Building the Kantorovich potential of six electrons on 6 sites of a square lattice

A finite lattice model has six electrons, at most two per site. The sites are A (0,0), B (1,0), C (2,0), D (1,1), E (2,1), F (1,2):

  A B C
    D E
    F

The Coulomb pair energy 60/r is rounded to w = 60, 42, 30, 27 at squared distances r² = 1, 2, 4, 5. A pair on one site has w = 90. The mean occupations are ρ = A 0.65, B 0.7, C 0.65, D 1.2, E 0.85, F 1.95. A plan is a mixture of configurations (lists of occupied sites) with these means, and V is the least mean repulsion of any plan. No quantum state with these occupations has less.

The pair energies are
   A  B  C  D  E  F
A 90 60 30 42 27 27
B    90 60 60 42 30
C       90 42 60 27
D          90 60 60
E             90 42
F                90

Given any potential u on the sites, call a configuration's repulsion minus its sum of u its net energy. If c is the lowest of the 141 net energies, averaging gives V ≥ c + Σ u_i ρ_i. Start from the Hartree potential Σ_j w_ij ρ_j, rounded: u = A 246, B 307, C 274, D 373, E 316, F 339. The lowest is ACDEFF, with c = 663 − 246 − 274 − 373 − 316 − 339 − 339 = −1224, so V ≥ −1224 + 1930.15 = 706.15.

If every lowest configuration has at most k electrons in a set S, but ρ(S) > k, raising u on S by δ gains δ(ρ(S) − k), until a fuller configuration ties. Each step scans many sets for an S with a large gain. It lists the configurations that are lowest, then one that ties with them soonest and its present net energy.
1. S = BCD has ρ = 2.55 but gets 2 from ACDEFF. ACDDFF has 3 there, at 726 − 246 − 274 − 373 − 373 − 339 − 339 = −1218, so δ = 6. Now u = (246, 313, 280, 379, 316, 339), c = −1236, V ≥ 709.45.
2. S = BDE has ρ = 2.75 but gets 2 from ACDDFF, ACDEFF. BCDEFF has 3 there, at 732 − 313 − 280 − 379 − 316 − 339 − 339 = −1234, so δ = 2. Now u = (246, 315, 280, 381, 318, 339), c = −1240, V ≥ 710.95.
3. S = ABDE has ρ = 3.4 but gets 3 from ACDDFF, ACDEFF, BCDEFF. ABDEFF has 4 there, at 699 − 246 − 315 − 381 − 318 − 339 − 339 = −1239, so δ = 1. Now u = (247, 316, 280, 382, 319, 339), c = −1243, V ≥ 711.35.
4. S = DE has ρ = 2.05 but gets 2 from ABDEFF, ACDDFF, ACDEFF, BBDEFF, BCDEFF. ACDDEF has 3 there, at 711 − 247 − 280 − 382 − 382 − 319 − 339 = −1238, so δ = 5. Now u = (247, 316, 280, 387, 324, 339), c = −1253, V ≥ 711.6.

The lowest configurations can now be mixed into ρ, and such a plan attains the bound:
probability | configuration | repulsion | sum of u
0.35 | ABDEFF | 699 | 1952
0.35 | BCDEFF | 732 | 1985
0.15 | ACDDFF | 726 | 1979
0.1 | ACDEFF | 663 | 1916
0.05 | ACDDEF | 711 | 1964
Hence V = 0.35·699 + 0.35·732 + 0.15·726 + 0.1·663 + 0.05·711 = 711.6, which is 253.76 below the mean field, ½Σ_ij w_ij ρ_i ρ_j ≈ 965.36. Relative to that 253.76, the gap was 2.1% initially, 0.85% after step 1, 0.26% after step 2 and 0.099% after step 3.

A state with this density exceeds V by its mean net energy above c. The next configurations are BCDDFF (3 above), BDDEFF (7 above), ABDDEF (15 above), BCDDEF (15 above), BDEEFF (16 above) and ABCDFF (17 above). So any state with this density, quantum or classical, whose repulsion is at most 711.9 has at least 90% of its probability on the six lowest ones.